Local energies for the Ising model in a tilted field on a tetrahedron

The bonds ⟨ij⟩ are 1–2, 1–3, 1–4, 2–3, 2–4, 3–4. With Pauli matrices, H = Σ J ZᵢZⱼ − Σ h Xᵢ − Σ b Zᵢ. Enclose the lowest eigenvalue E₀ for
  (a) J = −2; h = 2; b = 3
  (b) J = −3; h = 2; b = 3

Bounds are rounded outwards (lower ones down, upper ones up). Percentages come from the rounded numbers as printed.

(a) No off-diagonal element is positive, so by Perron–Frobenius some ground state is nonnegative and has every symmetry. Up to the site permutations (1 2 3 4) and (1 2), the amplitudes (with their weights) are ψ₁ on ↑↑↑↑ (1), ψ₂ on ↓↑↑↑ (4), ψ₃ on ↓↓↑↑ (6), ψ₄ on ↓↓↓↑ (4), ψ₅ on ↓↓↓↓ (1). The weight w counts the configurations that share an amplitude. H is symmetric for the squared norm Σ wψ², and ⟨H⟩ = Σ wψ(Hψ)/Σ wψ². On the amplitudes, H acts as
  (Hψ)₁ = −24ψ₁ − 8ψ₂
  (Hψ)₂ = −2ψ₁ − 6ψ₂ − 6ψ₃
  (Hψ)₃ = −4ψ₂ + 4ψ₃ − 4ψ₄
  (Hψ)₄ = −6ψ₃ + 6ψ₄ − 2ψ₅
  (Hψ)₅ = −8ψ₄
The row sums are −32, −14, −4, −2, −8, so E₀ ≥ −32 (Gershgorin).

For any positive ψ, the lowest level is a weighted average of the entry-by-entry ratios Hψ/ψ, as the overlap of ψ with that nonnegative ground state shows. So the least ratio is a lower bound (Barta), while ⟨H⟩ is an upper bound. ψ = (6, 1, 1, 1, 1) gives Hψ = (−152, −24, −4, −2, −8), with ratios of about −25.33, −24, −4, −2, −8. The least gives E₀ ≥ −76/3 ≥ −25.3334, and ⟨H⟩ = (−912 − 96 − 24 − 8 − 8)/(36 + 4 + 6 + 4 + 1) = −1048/51 ≤ −20.5490.

ψ = (16, 2, 1, 1, 1) gives Hψ = (−400, −50, −8, −2, −8), with ratios −25, −25, −8, −2, −8. The least gives E₀ ≥ −25, and ⟨H⟩ = (−6400 − 400 − 48 − 8 − 8)/(256 + 16 + 6 + 4 + 1) = −6864/283 ≤ −24.2544.

ψ = (53, 6, 1, 1, 1) gives Hψ = (−1320, −148, −24, −2, −8), with ratios of about −24.91, −24.67, −24, −2, −8. The least gives E₀ ≥ −1320/53 ≥ −24.9057, and ⟨H⟩ = (−69960 − 3552 − 144 − 8 − 8)/(2809 + 144 + 6 + 4 + 1) ≤ −24.8556.

Hence −24.9057 ≤ E₀ ≤ −24.8556, a gap of 5.9% of the trial energy's depth below the best unsymmetrized configuration (at −24). Numerically (uncertified) E₀ ≈ −24.8873, so the upper bound has 63% of the slack.

(b) Now
  (Hψ)₁ = −30ψ₁ − 8ψ₂
  (Hψ)₂ = −2ψ₁ − 6ψ₂ − 6ψ₃
  (Hψ)₃ = −4ψ₂ + 6ψ₃ − 4ψ₄
  (Hψ)₄ = −6ψ₃ + 6ψ₄ − 2ψ₅
  (Hψ)₅ = −8ψ₄ − 6ψ₅
The row sums are −38, −14, −2, −2, −14, so E₀ ≥ −38.

ψ = (6, 1, 1, 1, 1) gives Hψ = (−188, −24, −2, −2, −14), with ratios of about −31.33, −24, −2, −2, −14. The least gives E₀ ≥ −94/3 ≥ −31.3334, and ⟨H⟩ = (−1128 − 96 − 12 − 8 − 14)/(36 + 4 + 6 + 4 + 1) = −74/3 ≤ −24.6666.

ψ = (20, 2, 1, 1, 1) gives Hψ = (−616, −58, −6, −2, −14), with ratios −30.8, −29, −6, −2, −14. The least gives E₀ ≥ −154/5 = −30.8, and ⟨H⟩ = (−12320 − 464 − 36 − 8 − 14)/(400 + 16 + 6 + 4 + 1) ≤ −30.0749.

ψ = (83, 7, 1, 1, 1) gives Hψ = (−2546, −214, −26, −2, −14), with ratios of about −30.67, −30.57, −26, −2, −14. The least gives E₀ ≥ −2546/83 ≥ −30.6747, and ⟨H⟩ = (−211318 − 5992 − 156 − 8 − 14)/(6889 + 196 + 6 + 4 + 1) ≤ −30.6493.

Hence −30.6747 ≤ E₀ ≤ −30.6493, a gap of 3.9% of the trial energy's depth below the best unsymmetrized configuration (at −30). Numerically E₀ ≈ −30.6667, so the upper bound has 69% of the slack.